The mixture A₁₀B₅ in a one-dimensional trap, with contact forces

Ten bosons A of mass 4 and five bosons B of mass 1 move in ℝ, each with p²/2m + ½mx² (ħ = ω = 1). A pair at distance r has V = 0 for AA, V = 0.2δ(r) for AB and V = 0.1δ(r) for BB. E is the ground-state energy.

Bounds, including those on the pairs' levels, are rounded outwards (lower ones down, upper ones up). The gap and its percentage come from the printed numbers.

The total mass is 40 + 5 = 45. Post's identity makes H − 1/2 a sum of pair terms ½wp² + ½kr² + V, with k = mm′/45 and w = (m + m′)²/(45mm′). For gδ(r) the lowest level is η√(wk), where 2Γ(¾ − η/2)/Γ(¼ − η/2) = −γ and γ = g/(w³k)^¼.
pair | number | k | w | √(wk) | γ | η | level ≥
AA | 45 | 16/45 | 4/45 | 0.17778 | 0 | 0.50000 | 0.0888
AB | 50 | 4/45 | 5/36 | 0.1111 | 1.610 | 1.0237 | 0.1137
BB | 10 | 1/45 | 4/45 | 0.04444 | 1.591 | 1.0204 | 0.0453
So E ≥ 0.5 + 45 × 0.0888 + 50 × 0.1137 + 10 × 0.0453 = 10.6340.

The internal kinetic energy of A₁₀ and B₅ can be reshared, since any normalized mix of pᵢ − P/N, pⱼ − P′/N′ and two species' relative momentum is conjugate to r, with P and P′ their total momenta. A share s from N bosons of total mass M gives like pairs w = 4s/M, and n unlike pairs √w = Σ√(s(N − 1)²/Mn) + √((M + M′)²/45MM′n). A gives 0.85 (was 8/9) to AA and 0.15 (was 1/9) to AB; B gives 0.89 (was 8/9) to AB and 0.11 (was 1/9) to BB (20 ms to optimize).
pair | w, rounded down | √(wk) | γ | η | level ≥
AA | 0.85 × 1/10 ≥ 0.085000 | 0.1738 | 0 | 0.5000 | 0.0869
AB | [√(0.15 × 81/2000) + √(0.89 × 8/125) + √(9/2000)]² ≥ 0.14721 | 0.1144 | 1.5412 | 1.0115 | 0.1157
BB | 0.11 × 4/5 ≥ 0.088000 | 0.04422 | 1.603 | 1.0225 | 0.0452
Now E ≥ 0.5 + 45 × 0.0869 + 50 × 0.1157 + 10 × 0.0452 = 10.6475.

From above take exp(−½Σar²), with a = 0.36 for AA, 0.044 for AB and 0.013 for BB. A pair has ⟨r²⟩ = (1/2)R and ⟨δ⟩ = 1/√(πR), where R is its resistance in a network of conductances a. Modes within A have stiffness 10 × 0.36 + 5 × 0.044 = 3.82 and within B have stiffness 10 × 0.044 + 5 × 0.013 = 0.505. Energies are rounded up.
pair | R | (1/4)a(1/m + 1/m′) | (1/4)kR | ⟨V⟩ | all such pairs
AA | 2/3.82 ≈ 0.5236 | 0.0450 | 0.0466 | 0 | 4.1220
AB | (9/10)/3.82 + (4/5)/0.505 + 1/2.200 ≈ 2.274 | 0.0138 | 0.0506 | 0.0749 | 6.9650
BB | 2/0.505 ≈ 3.9604 | 0.0065 | 0.0221 | 0.0284 | 0.5700
With the centre of mass, E ≤ 12.1570.

So 10.6475 ≤ E ≤ 12.1570. The gap 1.5095 is 37% of the trial state's Σ|⟨V⟩| = 4.03, and resharing gained little. Gaussians of the unrounded widths overshoot the reshared levels by totals of 0.0129 for AA, 1.2991 for AB and 0.1086 for BB, leaving 0.0889 for the trial state's extra kinetic energy and rounding.

Changing only AB gives:
V for AB | A's share to AB | Post | reshared | upper
−0.2δ(r) | 0.586 | −1.796 | −0.056 | 1.997
0.1δ(r) | 0.1 | 9.599 | 9.607 | 10.157
0.4δ(r) | 0.24 | 11.644 | 11.739 | 15.589